Raising a lower bound a few pairs of Majorana operators at a time: one C–H σ bond and one lone pair of the molecule CN=C(C)C=N with its C5–H13 bond stretched to 2.50 Å, with one electron removed

The molecule C₄H₈N₂ (SMILES CN=C(C)C=N, with its heavy atoms numbered from the left), with its C5–H13 bond stretched from 1.09 to 2.50 Å. We keep 4 electrons in 3 atom-centred combinations of RHF/6-31G orbitals, and freeze the other 42. They are 1 = sp(C5→H13), 2 = s(H13), 3 = sp(N6).

Let a_p and b_p remove an up and a down electron from orbital p, and E_pq = a_p†a_q + b_p†b_q. Then H = Σ h_pq E_pq + ½ Σ (pq|rs) (E_pq E_rs − δ_qr E_ps) is defined by these rounded integrals, with h_pq = h_qp and (pq|rs) = (qp|rs) = (rs|pq). Any others are set to zero. That can drop small repulsion integrals, apart from their mean field, which we add to h. With that and the rounding, this H is only a model of the active space. Energies are in millihartree.
h11 = −1304, h22 = −1030, h33 = −1723, h12 = −48, h13 = −77, h23 = 4
(11|11) = 632, (11|22) = 260, (11|33) = 312, (22|22) = 588, (22|33) = 176, (33|33) = 776
(12|12) = 6, (13|13) = 4, (23|23) = 2
(11|12) = −14, (11|13) = −11, (11|23) = 2, (22|12) = −9, (22|13) = −6, (22|23) = 6, (33|12) = −15, (33|13) = −6, (33|23) = 10

Here we take one electron away, and keep the same orbitals and geometry.

Number the spin orbitals so that c_p = a_p and c_(p+3) = b_p. Take the Majorana operators x_j = c_j† + c_j and w_j = c_j† − c_j, the second without its usual factor of i, to keep everything real. They all anticommute, and x_j† = x_j, w_j† = −w_j, x_j² = 1 and w_j² = −1. The occupation of spin orbital j is (1 − x_j w_j)/2. Then H is this sum:
−2816 + 210.5 x1w1 + 37.25 x1w2 + 45.75 x1w3 − 37.25 w1x2 − 45.75 w1x3 + 152 x2w2 − 7 x2w3 + 7 w2x3 + 425 x3w3 + 210.5 x4w4 + 37.25 x4w5 + 45.75 x4w6 − 37.25 w4x5 − 45.75 w4x6 + 152 x5w5 − 7 x5w6 + 7 w5x6 + 425 x6w6 + 63.5 x1w1x2w2 + 0.5 x1w1x2w3 − 0.5 x1w1w2x3 + 77 x1w1x3w3 + 158 x1w1x4w4 − 3.5 x1w1x4w5 − 2.75 x1w1x4w6 + 3.5 x1w1w4x5 + 2.75 x1w1w4x6 + 65 x1w1x5w5 + 0.5 x1w1x5w6 − 0.5 x1w1w5x6 + 78 x1w1x6w6 − 1.5 x1x2w2w3 − 3.75 x1w2x3w3 − 3.5 x1w2x4w4 + 1.5 x1w2x4w5 − 1.5 x1w2w4x5 − 2.25 x1w2x5w5 − 3.75 x1w2x6w6 − 2.75 x1w3x4w4 + x1w3x4w6 − x1w3w4x6 − 1.5 x1w3x5w5 − 1.5 x1w3x6w6 + 1.5 w1x2w2x3 + 3.75 w1x2x3w3 + 3.5 w1x2x4w4 − 1.5 w1x2x4w5 + 1.5 w1x2w4x5 + 2.25 w1x2x5w5 + 3.75 w1x2x6w6 + 2.75 w1x3x4w4 − w1x3x4w6 + w1x3w4x6 + 1.5 w1x3x5w5 + 1.5 w1x3x6w6 + 43.5 x2w2x3w3 + 65 x2w2x4w4 − 2.25 x2w2x4w5 − 1.5 x2w2x4w6 + 2.25 x2w2w4x5 + 1.5 x2w2w4x6 + 147 x2w2x5w5 + 1.5 x2w2x5w6 − 1.5 x2w2w5x6 + 44 x2w2x6w6 + 0.5 x2w3x4w4 + 1.5 x2w3x5w5 + 0.5 x2w3x5w6 − 0.5 x2w3w5x6 + 2.5 x2w3x6w6 − 0.5 w2x3x4w4 − 1.5 w2x3x5w5 − 0.5 w2x3x5w6 + 0.5 w2x3w5x6 − 2.5 w2x3x6w6 + 78 x3w3x4w4 − 3.75 x3w3x4w5 − 1.5 x3w3x4w6 + 3.75 x3w3w4x5 + 1.5 x3w3w4x6 + 44 x3w3x5w5 + 2.5 x3w3x5w6 − 2.5 x3w3w5x6 + 194 x3w3x6w6 + 63.5 x4w4x5w5 + 0.5 x4w4x5w6 − 0.5 x4w4w5x6 + 77 x4w4x6w6 − 1.5 x4x5w5w6 − 3.75 x4w5x6w6 + 1.5 w4x5w5x6 + 3.75 w4x5x6w6 + 43.5 x5w5x6w6

E₀ is the lowest energy of this finite-basis H for N↑ = 2 up and N↓ = 1 down electrons. ⟨H⟩ is linear in the moments, the expectation values of products of Majorana operators. As H is real, we can take the state to be real. Then products that are minus their own adjoint have moment zero, and so do those that change N↑ by an odd number. Minimizing ⟨H⟩ over all values of the moments that meet a chosen set of necessary conditions is a semidefinite program, and gives a lower bound (the moment or sum-of-squares hierarchy, or bootstrap).

The conditions that we impose are:
- Box bounds: every moment is within ±1.
- The square O†O has ⟨O†O⟩ ≥ 0 for every real combination O of the operators in a chosen basis, so that their moment matrix ⟨A†B⟩ is positive semidefinite. The basis can hold 1 and any product of two Majorana operators. The matrix has two blocks: mixed, for those that change N↑ by one, and same-spin, for the others. A moment enters the program when it first appears in H or in a condition, so a larger basis can bring new unknowns. So we test a candidate on the known part of its matrix, leaving out the operators whose products with it are new moments.
- Sum rules: ⟨(2N↑ − 4)P⟩ = ⟨(2N↓ − 2)P⟩ = 0 for every operator P that the basis can hold, where 2N↑ = 3 − x1w1 − x2w2 − x3w3 and 2N↓ = 3 − x4w4 − x5w5 − x6w6.

This H is small enough to diagonalize, so we do that first. To make a trial state, we take the main kets of the exact lowest state, and optimize and round their amplitudes. This trial state, which we don't normalize, gives an upper bound. Its kets give the occupations of the spin orbitals, whose creators stand in that order.
ψ = 20|011001⟩ + 14|101001⟩ + 12|011100⟩ − 11|110001⟩ + 5|101100⟩ − 2|110100⟩
Its energy is U ≈ −3508.479. By the gap we mean U minus the lower bound, and by a gain or loss a rise or fall of the lower bound. We also use E₀ to judge our progress and decide when to stop.

We start with these operators in the basis:
Block same-spin: 1, x1w1, x2w2, x3w3, x4w4, x5w5, x6w6
The bound is then −3855.

At each step we look for single operators or small groups that would rule out the current minimizer, and shortlist them, mainly by cheap estimates that use ψ. We try each candidate by solving again, and keep the one that raises the bound most per operator. Those that we show or work through are picked afterwards: the winner, and a sample that favours large gains and violations. Choices are made before rounding, and ties or very near ties are broken arbitrarily. Gains, losses and computed bounds follow from the rounded gaps, so a very small gain or loss shows as zero. Moments, matrix entries, weights and other diagnostics are each rounded from unrounded values, so they can disagree in the last digits, or show as zero when small. Numbers are computed in floating point unless they are called proved. Proved bounds are rounded outwards, and the windows between them come from the printed numbers. By the minimizer we mean the optimal moments, taken near their analytic centre if they aren't unique.

The dual solution is a certificate: it writes ⟨H⟩ as the bound plus nonnegative terms, such as weighted squares. A term's slack is its value in ψ, so the slacks add up to the gap and show where the bound, or ψ, falls short. In a tight certificate, an operator's square can therefore have a large weight only if the operator nearly annihilates ψ. A certificate's split into squares isn't unique, so squares that we quote in different places can come from different splits. In tables, O combines the new operators, and perhaps some already in the basis, so that its square has a negative average at the minimizer.

Step 1. The gap is 347. We try 31 candidates, and show 10.
Terms with most slack, taking at most one from each block: the square of x1w1 + 0.79 x2w2 − 0.63 x6w6 + 0.52 x4w4 + … with weight 86 has 93.
The off-diagonal moments that lower the minimizer's energy most, relative to ψ, are ⟨x4w5⟩ = −1 (0.00 in ψ; coefficient 37.25 in ⟨H⟩, counting every term with this moment), ⟨w4x5⟩ = 1 (0.00 in ψ; coefficient −37.25 in ⟨H⟩) and ⟨x1w3⟩ = −1 (−0.55 in ψ; coefficient 45.75 in ⟨H⟩).
add | O | ⟨O†O⟩ | in ψ | gain
x1x3 | x1x3 + 0.8 x1w1 − 0.8 x3w3 | −1.3 | 1.2 | 68
x1w3 | x1w3 − x4w4 + 1 | −2.8 | 1.6 | 30
w1x3 | w1x3 + x4w4 − 1 | −2.8 | 1.6 | 30
w1w3 | w1w3 − 0.8 x1w1 + 0.8 x3w3 | −1.3 | 1.2 | 68
w2x3 | w2x3 − 0.7 x1w1 + 0.7 x5w5 | −0.64 | 0.73 | 3
x4x5 | x4x5 + 0.9 x4w4 − 0.9 x5w5 | −1.8 | 1.6 | 65
x4x5, w4w6 | x4w4 + x4x5 − w4w6 | −3.0 | 1.5 | 155
x4x6 | x4w4 + 0.7 x1w1 + 0.7 x4x6 | −0.70 | 0.89 | 73
x4x6, w4w5 | x4w4 + x4x6 − w4w5 | −3.0 | 1.5 | 155
x1x4, x1w4, w3x4 | x1x4 − x1w4 + w3x4 | −2.8 | 1.6 | 2
We keep x4x5 and w4w6.

Step 2. The gap is 192.3. We try 28 candidates, and show 8.
Terms with most slack: the square of x2w2 − 0.95 x6w6 + 0.73 x1w1 − 0.29 x4w4 + … with weight 126 has 51.
(a) The minimizer has ⟨x1w1x3w3⟩ = 0.28 (−0.50 in ψ), ⟨x1w3⟩ = −1 (−0.55 in ψ; coefficient 45.75 in ⟨H⟩) and ⟨w1x3⟩ = 1 (0.55 in ψ; coefficient −45.75 in ⟨H⟩). For O = x1x3 + 0.8 x1w1 − 0.8 x3w3,
⟨O†O⟩ = 2.28 − 1.6⟨w1x3⟩ + 1.6⟨x1w3⟩ − 1.28⟨x1w1x3w3⟩ = 2.28 − 1.60 − 1.60 − 0.36 = −1.28, against 1.2 in ψ.
Adding x1x3 would bring in the new moments ⟨x1x3x4x5⟩ and ⟨x1x3w4w6⟩, and constrain ⟨x1w3⟩ and ⟨w1x3⟩, whose box-bound terms have slack 10 + 10 = 20. It gains 53.2.
(b) For O = w1w3 − 0.8 x1w1 + 0.8 x3w3,
⟨O†O⟩ = 2.28 + 1.6⟨x1w3⟩ − 1.6⟨w1x3⟩ − 1.28⟨x1w1x3w3⟩ = 2.28 − 1.60 − 1.60 − 0.36 = −1.28, against 1.2 in ψ.
Adding w1w3 would bring in the new moments ⟨w1w3x4x5⟩ and ⟨w1w3w4w6⟩, and constrain ⟨x1w3⟩ and ⟨w1x3⟩, whose box-bound terms have slack 10 + 10 = 20. It gains 53.2.
Gains from other candidates: x1w3 → 31.4; x1w3 and w1x3 → 45.5; w1x3 → 31.4; x2x3 → 9.7; x4w6 → 1.1; w1x4, w1w4 and x3w4 → 2.3.
We keep x1x3. The new certificate has x1x3 in the square of x2w2 + x1w1 − 0.76 x6w6 + 0.53 x1x3 + …, with weight 87.

Step 3. The gap is 139.1. We try 27 candidates, and show 7.
Off the diagonal, the energy is lowered most by ⟨x1w2⟩ = −1 (−0.76 in ψ; coefficient 37.25 in ⟨H⟩), ⟨w1x2⟩ = 1 (0.76 in ψ; coefficient −37.25 in ⟨H⟩) and ⟨x4w5⟩ = −0.22 (0.00 in ψ; coefficient 37.25 in ⟨H⟩).
The minimizer has ⟨x1w2x4w5⟩ = −1 (0.00 in ψ; coefficient 1.5 in ⟨H⟩), ⟨x1w2w4x5⟩ = 1 (0.00 in ψ; coefficient −1.5 in ⟨H⟩), ⟨x3w3x4w5⟩ = 1 (0.00 in ψ; coefficient −3.75 in ⟨H⟩), ⟨x1w2x3w3⟩ = 1, ⟨x3w3w4x5⟩ = −1 and ⟨x4w4x5w5⟩ = 0.47. For O = x1w2 − x3w3 + 0.9 x4w5 − 0.9 w4x5,
⟨O†O⟩ = 3.62 − 2⟨x1w2x3w3⟩ + 1.8⟨x1w2x4w5⟩ − 1.8⟨x1w2w4x5⟩ − 1.8⟨x3w3x4w5⟩ + 1.8⟨x3w3w4x5⟩ − 1.62⟨x4w4x5w5⟩ = 3.62 (diagonal) − 9.96 (cross terms) = −6.34, against 1.1 in ψ.
Adding x1w2, x4w5 and w4x5 would constrain ⟨x1w2⟩, ⟨x1w2x3w3⟩, ⟨w2x3⟩, ⟨x1w2x4w5⟩ and 6 more, whose box-bound terms have slack 4 + 4 + 2 + 2 + 5 = 17. They gain 25.9, and separately they gain 18.2, 3.8 and 0.9.
Other candidates:
add | O | ⟨O†O⟩ | in ψ | gain
x1x2 | x1w1 + 0.8 x1x2 + 0.5 x4w4 + 0.4 x1x3 | −0.65 | 0.35 | 34.7
x1w3 | x4w4 − 0.9 x1w3 − 0.8 | −1.3 | 1.5 | 9.3
w1w2 | w1w2 + 0.7 x1x3 + 0.7 x2w2 | −0.82 | 0.39 | 43.7
w1x3 | x4w4 + 0.9 w1x3 − 0.8 | −1.3 | 1.5 | 8.0
w2x3 | w2x3 + 0.7 x1x3 + 0.7 | −0.82 | 0.39 | 30.3
w1x4, w1w4, x3w4 | w1x4 − 0.9 x3w4 − 0.8 w1w4 | −1.3 | 1.5 | 1.1
We keep w1w2. To see why w1w2 and x2w2 go together, note that w1w2|101001⟩ = −x2w2|011001⟩. These kets have amplitudes 14 and 20 in ψ, so they cancel in w1w2 + 0.7 x2w2. Its square averages to 0.42 in ψ, against 1.0 for w1w2 alone. The new certificate has w1w2 in the square of x6w6 + 0.99 x4w4 − 0.92 x2w2 − 0.69 w1w2 + …, with weight 61.

Step 4. The gap is 95.4. We try 26 candidates, and show 12.
Terms with most slack: the square of x1w1 + 0.71 x2w2 + 0.58 x4w4 − 0.38 x6w6 + … with weight 107 has 38.
(a) The minimizer has ⟨x4w5⟩ = −0.40 (0.00 in ψ; coefficient 37.25 in ⟨H⟩), ⟨w4x5⟩ = 0.40 (0.00 in ψ; coefficient −37.25 in ⟨H⟩) and ⟨x4w4x5w5⟩ = 0.49. For O = x4w4 + x4x5 − w4w5 − x5w5,
⟨O†O⟩ = 4 − 4⟨w4x5⟩ + 4⟨x4w5⟩ − 4⟨x4w4x5w5⟩ = 4.00 − 1.60 − 1.60 − 1.96 = −1.16, against 1.6 in ψ.
Adding w4w5 would bring in the new moments ⟨x1x3w4w5⟩ and ⟨w1w2w4w5⟩. It gains 14.6.
(b) The minimizer has ⟨x1w3x4w4⟩ = 1 (−0.44 in ψ; coefficient −2.75 in ⟨H⟩), ⟨x1w3⟩ = −0.52 and ⟨x4w4⟩ = 0.69. For O = x1x4 − 0.9 w3w4 − 0.8 x1w4,
⟨O†O⟩ = 2.45 − 1.8⟨x1w3x4w4⟩ − 1.6⟨x4w4⟩ + 1.44⟨x1w3⟩ = 2.45 − 1.80 − 1.10 − 0.75 = −1.20, against 1.5 in ψ.
Adding x1x4, x1w4 and w3w4 gains 0.9. The new minimizer satisfies this square mainly by moving ⟨x1w3x4w4⟩ from 1 to 0.27.
Gains from other candidates: x1w2 → 2.6; x1w2, x4w5 and w4x5 → 19.7; x1w3 → 9.6; w1x3 → 5.2; w1w3 → 11.2; x2w3 → 1.9; w2x3 → 9.0; x4w5 → 13.9; x5x6 and w5w6 → 13.3; w5x6 → 3.3.
We keep w4w5.

Step 5. The gap is 80.8. We try 25 candidates, and show 8.
(a) The minimizer has ⟨w1x3x4w4⟩ = −1 (0.44 in ψ; coefficient 2.75 in ⟨H⟩), ⟨w1x3x5w5⟩ = 0.76 and ⟨x4w4x5w5⟩ = 0.51. For O = w1x3 + 0.9 x4w4 − 0.8 x5w5,
⟨O†O⟩ = 2.45 + 1.8⟨w1x3x4w4⟩ − 1.6⟨w1x3x5w5⟩ − 1.44⟨x4w4x5w5⟩ = 2.45 − 1.80 − 1.22 − 0.73 = −1.30, against 1.5 in ψ.
Adding w1x3 gains 3.9.
(b) The minimizer has ⟨x1w1x4w4⟩ = −0.520 (−0.04 in ψ), ⟨x1w2⟩ = −0.714 and ⟨x1w3⟩ = −0.523. For O = x1w1 − 0.7 w1w2 − 0.5 w1w3 + 0.5 x4w4,
⟨O†O⟩ = 1.99 + 1.4⟨x1w2⟩ + ⟨x1w3⟩ + ⟨x1w1x4w4⟩ = 1.990 − 1.000 − 0.523 − 0.520 = −0.053, against 0.34 in ψ.
Adding w1w3 would bring in the new moments ⟨w1w3x4x5⟩, ⟨w1w3w4w5⟩ and ⟨w1w3w4w6⟩. It gains 10.2.
Gains from other candidates: x1w2 → 1.3; x1w3 → 8.7; x2w3 → 1.9; w2x3 → 8.5; w2w3 → 3.9; x1w4, w1x4 and x3w6 → 0.6.
We keep w1w3.

Step 6. The gap is 70.6. We try 24 candidates, and show 10.
Terms with most slack: the square of x1w1 + 0.87 x2w2 − 0.66 x6w6 − 0.35 w4w6 + … with weight 104 has 29.
Off the diagonal, the energy is lowered most by ⟨x4w5⟩ = −0.17 (0.00 in ψ; coefficient 37.25 in ⟨H⟩), ⟨w4x5⟩ = 0.17 (0.00 in ψ; coefficient −37.25 in ⟨H⟩) and ⟨x1w3x4w4⟩ = 1 (−0.44 in ψ; coefficient −2.75 in ⟨H⟩).
add | O | ⟨O†O⟩ | in ψ | gain
x1x2 | x2w2 + 0.9 x5w5 − 0.8 x1w1 − 0.8 x1x2 + 0.8 w1w2 − 0.7 x4w4 | −0.18 | 0.17 | 4.2
x1w2 | x1w2 − 0.9 x6w6 − 0.7 x3w3 | −0.74 | 0.78 | 1.1
x1w3 | x1w3 − 0.9 x4w4 + 0.8 x5w5 | −1.2 | 1.5 | 2.5
x1w3, w1x3, w4x6 | x1w3 − w1x3 − x4w4 − w4x6 + x5w5 | −7.3 | 4.4 | 7.4
w1x3 | w1x3 + 0.9 x4w4 − 0.8 x5w5 | −1.2 | 1.5 | 2.5
w2x3 | w2x3 + 0.5 x1x3 + 0.5 x4w4 − 0.5 x6w6 | −0.53 | 0.84 | 3.4
w2w3 | x2w2 − 0.8 x4w4 + 0.7 w1w2 − 0.7 x6w6 + 0.5 x5w5 + 0.2 w2w3 | −0.014 | 0.054 | 1.0
x4x6 | x6w6 + 0.9 x3w3 − 0.4 x4x6 + 0.4 w4w6 − 0.23 x4w4 + 1.2 | −0.015 | 0.35 | 1.2
x4w6 | x1w1 − x4w6 − 0.6 w1w2 + 0.5 w4w6 | −0.94 | 1.7 | 3.8
w1w6, w2w4, x3x4 | x3x4 + 0.7 w1w6 − 0.7 w2w4 | −0.95 | 1.9 | 0.6
We keep x1x2. The new certificate has x1x2 in the square of x6w6 + 0.98 x4w4 − 0.85 x2w2 + 0.29 x1x2 + …, with weight 93.

Step 7. The gap is 66.4. We try 24 candidates, and show 11.
(a) The minimizer has ⟨w1x2w4x5⟩ = −1 (0.00 in ψ; coefficient 1.5 in ⟨H⟩), ⟨x3w3w4x5⟩ = −1 (0.00 in ψ; coefficient 3.75 in ⟨H⟩) and ⟨w1x2x3w3⟩ = −0.67. For O = w4x5 + 0.9 w1x2 + 0.9 x3w3,
⟨O†O⟩ = 2.62 + 1.8⟨w1x2w4x5⟩ + 1.8⟨x3w3w4x5⟩ + 1.62⟨w1x2x3w3⟩ = 2.62 − 1.80 − 1.80 − 1.09 = −2.07, against 1.4 in ψ.
Adding w1x2 and w4x5 would constrain ⟨w1x2w4x5⟩, ⟨x2w2w4x5⟩, ⟨w1x2x5w5⟩, ⟨x3w3w4x5⟩ and ⟨w1x2x6w6⟩, whose box-bound terms have slack 2 + 1 + 0 + 0 + 0 = 3. They gain 4.2, and separately they gain 0.9 and 1.6.
(b) The minimizer has ⟨x1w3x4w4⟩ = 1 (−0.44 in ψ; coefficient −2.75 in ⟨H⟩), ⟨x1w3x5w5⟩ = −0.70 and ⟨x4w4x5w5⟩ = 0.48. For O = x1w3 − 0.9 x4w4 + 0.8 x5w5,
⟨O†O⟩ = 2.45 − 1.8⟨x1w3x4w4⟩ + 1.6⟨x1w3x5w5⟩ − 1.44⟨x4w4x5w5⟩ = 2.45 − 1.80 − 1.12 − 0.69 = −1.16, against 1.5 in ψ.
Adding x1w3 would constrain ⟨x1w3x4w4⟩, whose box-bound term has slack 2. It gains 2.2.
Gains from other candidates: x1w3, w1x3 and x4w6 → 8.6; x1w3, x4w6 and w4x6 → 8.6; w1x2 → 0.9; w1x3 → 2.2; x4w5 → 1.6; x4w6 → 3.6; w4x5 → 1.6; x5w6 → 2.9; x1w6, x2w4 and w3x4 → 0.7.
We keep x4w6.

Step 8. The gap is 62.8. We try 23 candidates, and show 9.
(a) The minimizer has ⟨x3w3x5w6⟩ = −1 (0.00 in ψ; coefficient 2.5 in ⟨H⟩), ⟨x1w1x5w6⟩ = 1 (0.00 in ψ; coefficient 0.5 in ⟨H⟩), ⟨x1w1⟩ = 0.01, ⟨x3w3⟩ = −0.67, ⟨x5w6⟩ = −0.12 and ⟨x1w1x3w3⟩ = −0.34. For O = x5w6 + 0.8 x3w3 − 0.5 x1w1 + 0.5,
⟨O†O⟩ = 2.14 + 1.6⟨x3w3x5w6⟩ − ⟨x1w1x5w6⟩ + ⟨x5w6⟩ − 0.8⟨x1w1x3w3⟩ + 0.8⟨x3w3⟩ − 0.5⟨x1w1⟩ = 2.14 (diagonal) − 2.99 (cross terms) = −0.85, against 1.9 in ψ.
Adding x5w6 would constrain ⟨x1w1x5w6⟩ and ⟨x3w3x5w6⟩, whose box-bound terms have slack 1 + 1 = 2. It gains 3.3.
(b) The minimizer has ⟨x1w3w4x6⟩ = 1 (−0.39 in ψ; coefficient −1 in ⟨H⟩) and ⟨w1x3w4x6⟩ = −1 (0.39 in ψ; coefficient 1 in ⟨H⟩). For O = w4x6 − 0.6 x1w3 + 0.6 w1x3,
⟨O†O⟩ = 1.72 − 1.2⟨x1w3w4x6⟩ + 1.2⟨w1x3w4x6⟩ − 0.72⟨x1w1x3w3⟩ = 1.72 − 1.20 − 1.20 + 0.24 = −0.44, against 3.0 in ψ.
Adding x1w3, w1x3 and w4x6 would constrain ⟨x1w3x4w4⟩, ⟨w1x3x4w4⟩, ⟨x1w1w4x6⟩, ⟨x1w3x4w6⟩ and 3 more, whose box-bound terms have slack 2 + 2 + 2 + 1 + 4 = 11. They gain 8.3, and separately they gain 2.5, 2.5 and 1.6.
Gains from other candidates: x1w3 → 2.5; w1x2 → 0.8; w1x3 → 2.5; x4w5 → 1.7; w4x6 → 1.6; w5x6 → 3.1; x1w6, x2w4 and w3x4 → 0.6.
We keep x5w6.

Step 9. The gap is 59.5. We try 23 candidates, and show 7.
Gains from some candidates: x1w2 → 0.7; x1w2, x4w5 and w4x5 → 7.2; x1w3, w1x3 and w4x6 → 8.4; w1x2, x4w5 and w4x5 → 7.2; w1x3 → 2.5; w4x6 → 1.4; x1w6, x2w4 and w3x4 → 0.6.
A larger group can help where its members can't. So when progress is slow, we may also add many of a block's operators at once, and repeatedly drop those that the certificate needs least. Of the groups along the way that are small enough for one step (never over 14) and keep over 15% of the gain that the pruning starts with, we take the one that gains most per operator. Blocks that lack fewer than four operators are left out. A dash means that the operators added gain too little to be worth pruning, or that pruning left no such group.
block | missing operators | gain from all | group left by pruning | its gain | per operator
same-spin | 15 | 28.7 | x1w2, x1w3, w1x2, w1x3, x2w3, w2x3, w2w3, x4w5, x4x6, w4x5, w4x6, x5x6, w5x6, w5w6 | 28.5 | 2.0
mixed | 36 | 58.9 | x3x4, x3w4, x3x5, x3w5, w3x4, w3w4, w3x5, w3w5 | 23.3 | 2.9
We keep x3x4, x3w4, x3x5, x3w5, w3x4, w3w4, w3x5 and w3w5.

Step 10. The gap is 36.2. We try 45 candidates, and show 9.
Terms with most slack: the square of x4w4 + 0.64 x1w1 + 0.49 x6w6 − 0.36 w4w6 + … with weight 150 has 4.2; the square of x3x4 − x3w4 + w3x4 − w3w4 + … with weight 29 has 2.1.
Off the diagonal, the energy is lowered most by ⟨x4w5⟩ = −0.13 (0.00 in ψ; coefficient 37.25 in ⟨H⟩), ⟨w4x5⟩ = 0.13 (0.00 in ψ; coefficient −37.25 in ⟨H⟩) and ⟨x1w3x4w4⟩ = 1 (−0.44 in ψ; coefficient −2.75 in ⟨H⟩).
add | O | ⟨O†O⟩ | in ψ | gain
x1w3 | x1w3 + 0.8 x4w6 + 0.8 x5w5 − 0.6 x4w4 | −2.9 | 1.4 | 3.2
w1x3 | w1x3 − 0.8 x4w6 − 0.8 x5w5 + 0.6 x4w4 | −2.9 | 1.4 | 3.2
w5x6 | w5x6 − 0.9 x3w3 − 0.5 w4w5 − 0.6 | −1.2 | 0.90 | 2.5
x1w5 | w3x5 + 0.8 x1w5 + 0.6 x3x5 | −0.078 | 0.26 | 0.0
x1x6 | w3w4 + 0.8 x1x6 + 0.5 x3w4 | −0.37 | 1.8 | 0.4
w1w6 | x3x4 + 0.8 w1w6 + 0.5 w3x4 | −0.37 | 1.8 | 1.2
x3x6 | w3w5 + 0.7 x3x6 − 0.7 w3x5 | −0.76 | 0.58 | 1.4
x3w6 | x3x4 − 0.8 x3w4 − 0.6 w3w4 + 0.5 x3w6 + 0.5 w3x4 | −0.093 | 0.020 | 3.6
w3w6 | w3x4 − 0.8 w3w4 − 0.6 x3w4 + 0.5 x3x4 + 0.5 w3w6 | −0.093 | 0.020 | 3.6
We keep x3w6.

Step 11. The gap is 32.6. We try 45 candidates, and show 9.
(a) The minimizer has ⟨x1w3w4x6⟩ = 1 (−0.39 in ψ; coefficient −1 in ⟨H⟩), ⟨w1x3w4x6⟩ = −1 (0.39 in ψ; coefficient 1 in ⟨H⟩), ⟨x1w1x3w3⟩ = −0.51, ⟨x1w3x5w5⟩ = −0.78, ⟨w1x3x5w5⟩ = 0.78 and ⟨w4x5w5x6⟩ = 0.78. For O = w4x6 − 0.9 x5w5 − 0.7 x1w3 + 0.7 w1x3,
⟨O†O⟩ = 2.79 − 1.8⟨w4x5w5x6⟩ − 1.4⟨x1w3w4x6⟩ + 1.4⟨w1x3w4x6⟩ + 1.26⟨x1w3x5w5⟩ − 1.26⟨w1x3x5w5⟩ − 0.98⟨x1w1x3w3⟩ = 2.79 (diagonal) − 5.67 (cross terms) = −2.88, against 1.6 in ψ.
Adding x1w3, w1x3 and w4x6 would bring in the new moments ⟨x1w3x5w6⟩ and ⟨w1x3x5w6⟩, and constrain ⟨x1w3x4w4⟩, ⟨w1x3x4w4⟩, ⟨x1w1w4x6⟩, ⟨x1w3x4w6⟩ and 3 more, whose box-bound terms have slack 1.8 + 1.8 + 1.7 + 1.4 + 4.2 = 10.9. They gain 10.9, and separately they gain 3.2, 3.2 and 1.7.
(b) The minimizer has ⟨x1w1w4x6⟩ = −1 (0.33 in ψ; coefficient 2.75 in ⟨H⟩), ⟨x1w1x4w6⟩ = −0.31 and ⟨x4w4x6w6⟩ = −0.97. For O = w4x6 + 0.8 x1w1 + 0.8 x4w6,
⟨O†O⟩ = 2.28 + 1.6⟨x1w1w4x6⟩ + 1.6⟨x4w4x6w6⟩ + 1.28⟨x1w1x4w6⟩ = 2.28 − 1.60 − 1.55 − 0.40 = −1.27, against 0.79 in ψ.
Adding w4x6 would constrain ⟨x1w1w4x6⟩, whose box-bound term has slack 1.7. It gains 1.7.
Gains from other candidates: x1w3 → 3.2; w1x3 → 3.2; w1x4 → 3.1; w1w6 → 1.4; x2w6 → 0.5; w2w4 → 0.7; w3x6 → 1.2.
We keep x1w3, w1x3 and w4x6. Note that x1w3|011001⟩ = −x1x3|011001⟩. So this ket of ψ is annihilated by x1w3 + x1x3. Its square averages to 0.56 in ψ, against 1.0 for x1w3 alone. The new certificate has x1w3 in the square of x1w3 + x1x3 + 0.94 w1x3 + 0.9 w1w3 + …, with weight 95.

Step 12. The gap is 21.66. We try 38 candidates, and show 8.
Terms with most slack: the square of x4w4 + 0.54 x6w6 + 0.42 x1w1 − 0.35 w4w6 + … with weight 150 has 2.7; 1.5(1 + ⟨x1w2x4w5⟩) has 1.5.
(a) The minimizer has ⟨x2w3x5w6⟩ = −1 (0.00 in ψ; coefficient 0.5 in ⟨H⟩) and ⟨x2w3x6w6⟩ = −1 (−0.32 in ψ; coefficient 2.5 in ⟨H⟩). For O = x2w3 + 0.7 x5w6 + 0.7 x6w6,
⟨O†O⟩ = 1.98 + 1.4⟨x2w3x5w6⟩ + 1.4⟨x2w3x6w6⟩ = 1.98 − 1.40 − 1.40 = −0.82, against 1.5 in ψ.
Adding x2w3 would bring in the new moments ⟨x2w3x4w6⟩ and ⟨x2w3w4x6⟩, and constrain ⟨x2w3x4w4⟩, ⟨x2w3x6w6⟩ and ⟨x2w3x5w6⟩, whose box-bound terms have slack 0.7 + 0.7 + 0.5 = 1.9. It gains 1.79.
(b) The minimizer has ⟨x1w1x4w5⟩ = 1 (0.00 in ψ; coefficient −3.5 in ⟨H⟩), ⟨x1w1w4x5⟩ = −1 (0.00 in ψ; coefficient 3.5 in ⟨H⟩), ⟨x1w2x4w5⟩ = −1 (0.00 in ψ; coefficient 1.5 in ⟨H⟩), ⟨x1w2w4x5⟩ = 1 and ⟨x4w4x5w5⟩ = 0.49. For O = x4w5 − w4x5 − 0.9 x1w1 + 0.9 x1w2,
⟨O†O⟩ = 3.62 − 2⟨x4w4x5w5⟩ − 1.8⟨x1w1x4w5⟩ + 1.8⟨x1w2x4w5⟩ + 1.8⟨x1w1w4x5⟩ − 1.8⟨x1w2w4x5⟩ = 3.62 − 0.98 − 1.80 − 1.80 − 1.80 − 1.80 = −4.56, against 2.4 in ψ.
Adding x1w2, x4w5 and w4x5 would bring in 7 new moments, and constrain ⟨x1w2x4w5⟩, ⟨x1w2w4x5⟩, ⟨x1w1w4x5⟩, ⟨x1w1x4w5⟩ and 3 more, whose box-bound terms have slack 1.5 + 1.5 + 1.2 + 0.8 + 0.9 = 5.9. They gain 7.23, and separately they gain 0.93, 1.40 and 1.68.
Gains from other candidates: w1x2, x4w5 and w4x5 → 7.23; w2x3 → 1.79; x4w5 → 1.40; x4w5 and w4x5 → 3.00; w2x5 → 0.28; x3x6 → 1.35.
We keep x1w2, x4w5 and w4x5.

Steps 13 and 14, showing only what we keep:
step | gap | add | O | ⟨O†O⟩ | in ψ | gain
13 | 14.43 | w1x2 | w1x2 − 0.8 x4w5 + 0.8 w4x5 | −1.6 | 1.5 | 3.68
14 | 10.75 | x2w3, w2x3, w5x6 | x2w3 − w2x3 − w5x6 + x6w6 | −4.4 | 2.3 | 6.55

With 28 operators added, the bound is −3512.68 and the gap is 4.20. We stop here to keep the program small.

Gains from completing one block: same-spin → 1.01; mixed → 3.59.
Putting every allowed operator into the basis would leave a gap of 0.607.

To see which of the first 13 choices still matter, we take each out of the final basis in turn:
operators | gain when added | loss if removed now
x4x5, w4w6 | 155 | 6.36
x1x3 | 53.2 | 0.39
w1w2 | 43.7 | 0.38
w4w5 | 14.6 | 1.69
w1w3 | 10.2 | 0.39
x1x2 | 4.2 | 0.38
x4w6 | 3.6 | 8.20
x5w6 | 3.3 | 1.87
x3x4, x3w4, x3x5, x3w5, w3x4, w3w4, w3x5, w3w5 | 23.3 | 29.5
x3w6 | 3.6 | 3.35
x1w3, w1x3, w4x6 | 10.9 | 11.25
x1w2, x4w5, w4x5 | 7.23 | 9.85
w1x2 | 3.68 | 3.68

The sum-of-squares certificate for the conditions that we chose, rounded to rational numbers and verified in exact arithmetic, proves E₀ ≥ −3512.68. These are some of its main squares:
weight | operator | slack
147 | x4w4 + 0.6 x6w6 + 0.5 x1w1 − 0.37 + … | 2.05
124 | w1w3 + 0.97 w1x3 + 0.85 x1w3 + 0.82 x1x3 + … | 0.04
115 | w1w2 + 0.99 w1x2 + 0.98 x1w2 + 0.97 x1x2 + … | 0.01
55 | x3x5 − x3w5 − 0.99 w3w5 + 0.99 w3x5 + … | 0.01
53 | x3x4 − 0.86 x3w4 − 0.68 w3w4 + 0.61 w3x4 + … | 0.80
40 | x1x3 + 0.82 x1w3 + 0.64 x1w1 + 0.29 + … | 0.42
Note that x4w4|011001⟩ = −x6w6|011001⟩. So this ket of ψ is annihilated by x4w4 + x6w6. Its square averages to 0 in ψ, against 1.0 for x4w4 alone.
Note that w1w3|011001⟩ = −w1x3|011001⟩. So this ket of ψ is annihilated by w1w3 + w1x3. Its square averages to 0.56 in ψ, against 1.0 for w1w3 alone.
Note that w1w2|011001⟩ = −x1x2|011001⟩. So this ket of ψ is annihilated by w1w2 + x1x2. Its square averages to 0.56 in ψ, against 1.0 for w1w2 alone.

With the trial state, we have proved −3512.68 ≤ E₀ ≤ −3508.47, a window of 4.21. Our earlier diagonalization gave E₀ ≈ −3509.09, so the lower bound is off by 3.59 and the upper by 0.62.